The spin population of Be in BeF from energy bounds alone

BeF has a bond of 1.37 Å, with z pointing from Be to F. Ĥ is the Coulomb Hamiltonian of 9 electrons (4 more are frozen) in 8 orbitals: 3σ² 4σ² 1π⁴ 5σ¹ of Hartree–Fock (ROHF) in cc-pVTZ, and the 3 virtual combinations closest to the ANO-RCC-MB space. Its rounded integrals define a finite-basis problem, not the continuum one. Energies are in mEh, with totals counted from E(ROHF) = −114.159 Eh. The spin-averaged Fock levels are 3σ −1552 (87% on F), 4σ −688 (97% on F), 1π −629 (95% on F), 5σ −136 (100% on Be), 2π 158 (95% on Be) and 6σ 413 (84% on Be). Percentages are uncertified weights of orbitals on atoms and, below, of vectors in excitations i → a of the ROHF determinant (only the largest are listed).

ψ is the lowest of 616 ²A₁ states (in C₂v), and A is the spin population of Be, n↑ − n↓ on that atom for the largest S_z. Operators are projected on these states. Atomic orbitals are the valence ANO-RCC-MB functions, projected on the active orbitals and Löwdin-orthogonalized. Enclose ⟨A⟩ in ψ from the concavity of the lowest energy of Ĥ + λA, using a sharp floor under the second level and these trial states, found anew at each λ in fixed orbitals: configuration interaction truncated by excitation rank. Bounds are rounded outwards. Widths are taken from the printed bounds; other table entries, intermediate steps and diagnostics use unrounded values.

As exceptions, the worked example's bounds on ⟨A⟩, its δ, each λ* and ratios quoted in the text come from the printed numbers. The Ritz bound U is rounded up, and Temple's L down.

The ROHF value is 0.997. A's spectrum lies between A₋ = −3 and A₊ = 4. With ψ as a trial state, the lowest ²A₁ level of Ĥ + λ(A − 1) obeys E₀(λ) ≤ E₀(0) + λ(⟨A⟩ − 1). So ⟨A⟩ is enclosed by a Ritz bound U ≥ E₀(0) and Temple's L = E − σ²/(β − E) ≤ E₀(±λ), where E and σ are a trial state's mean energy and spread. β is the second level (at λ = 0, 68% 4σ → 5σ) rounded down, and is proved by an untimed Cholesky factorization after lifting the lowest state. λ is in mEh.

CISD (79 functions) has U = −19.5. At λ = 100, L = −21.13 − 68.126²/(256 + 21.13) ≈ −37.9, so ⟨A⟩ ≥ 1 + (−37.9 + 19.5)/100 ≈ 0.81. At λ = −200, L = −31.90 − 72.037²/(303 + 31.90) ≈ −47.4, so ⟨A⟩ ≤ 1 + (−19.5 + 47.4)/200 ≈ 1.14.
λ | E | σ | β | L | ⟨A⟩
−1000 | −190.0 | 132 | 11 | −276.8 | ≤ 1.26
−500 | −74.4 | 85.9 | 197 | −101.7 | ≤ 1.17
−200 | −31.9 | 72.0 | 303 | −47.4 | ≤ 1.14
−100 | −23.7 | 69.5 | 337 | −37.1 | ≤ 1.18
−50 | −21.0 | 68.6 | 353 | −33.6 | ≤ 1.29
0 | −19.6 | 68.0 | 351 | −32.1 | –
20 | −19.3 | 67.9 | 332 | −32.5 | ≥ 0.35
50 | −19.5 | 67.8 | 304 | −33.8 | ≥ 0.71
100 | −21.1 | 68.1 | 256 | −37.9 | ≥ 0.81
200 | −31.5 | 71.0 | 159 | −58.0 | ≥ 0.80
500 | −181.7 | 124 | −112 | −402.3 | ≥ 0.23

Summed over excited states, the uncertified curvature −E₀″(0) is χ = 2×0.168²/372 (68% 4σ → 5σ) + 2×0.132²/419 (50% 1π → 2π) + 2×0.177²/471 (51% 5σ → 6σ) + 2×0.141²/541 (82% 1π → 2π) + … ≈ 0.000563. If the uncertainty δ = U − L(0) = 12.6 and χ stayed constant, ±λ would give a width of 2δ/λ + χλ, which is least, 0.24, at λ* = √(25.2/0.000563) ≈ 210. Of the actual 0.33, rounding aside, about 69% comes from the errors of L, 24% from curvature and the rest from the error of U.

For each trial space, trying round λ in a range set by λ*, the excitation gap and A's spread, and with the width in units of 0.0194, the distance from ROHF's 0.9972 to the uncertified true 1.0166:
trial | dimension | ms each | δ | λ* | best λ tried | lower | upper | width
ROHF | 1 | <0.1 | 100 | 600 | ±200 | −0.3 | 1.8 | 110
CIS | 12 | 0.1 | 100 | 600 | 200, −500 | −0.3 | 1.6 | 98
CISD | 79 | 0.3 | 13 | 210 | 100, −200 | 0.81 | 1.14 | 17
CISDT | 258 | 2 | 0.26 | 30 | ±20 | 0.997 | 1.036 | 2.0
CISDTQ | 478 | 8 | 0.10 | 19 | ±20 | 1.005 | 1.028 | 1.2
CISDTQ5 | 588 | 14 | 0.0035 | 3.5 | ±5 | 1.0144 | 1.0187 | 0.22

From CISD to CISDTQ5, δ shrinks 3700-fold and the width 77-fold. The ROHF value, 0.99725, is first excluded by CISDTQ, and CISDTQ5 proves that correlation in this space raises ⟨A⟩ by 0.0171 to 0.0215. ⟨A⟩ is positive, as CISD is the first to prove. Of the uncertified shift, 0.0194, changes of spin occupation (chiefly 1π −0.003, 5σ −0.005 and 2π +0.006) supply 0.0007. The other 0.0187 is off-diagonal, A_pq times the spin density matrix, with its largest term from 1π–2π (4×0.221×0.0231 ≈ 0.020).

Varying Be–F, with new orbitals but λ kept near its best value above, CISDTQ5 gives:
Be–F | ROHF value | β − U | δ | λ | lower | upper
1.20 Å | 0.999 | 421 | 0.0027 | ±5 | 1.0229 | 1.0267
1.37 Å | 0.997 | 372 | 0.0035 | ±5 | 1.0144 | 1.0187
1.60 Å | 0.993 | 295 | 0.0030 | ±2 | 0.9982 | 1.0028
1.80 Å | 0.989 | 230 | 0.0017 | ±2 | 0.9787 | 0.9825
2.20 Å | 0.978 | 125 | 0.00020 | ±2 | 0.9038 | 0.9096

So ⟨A⟩ falls at each step from 1.20 Å to 2.20 Å.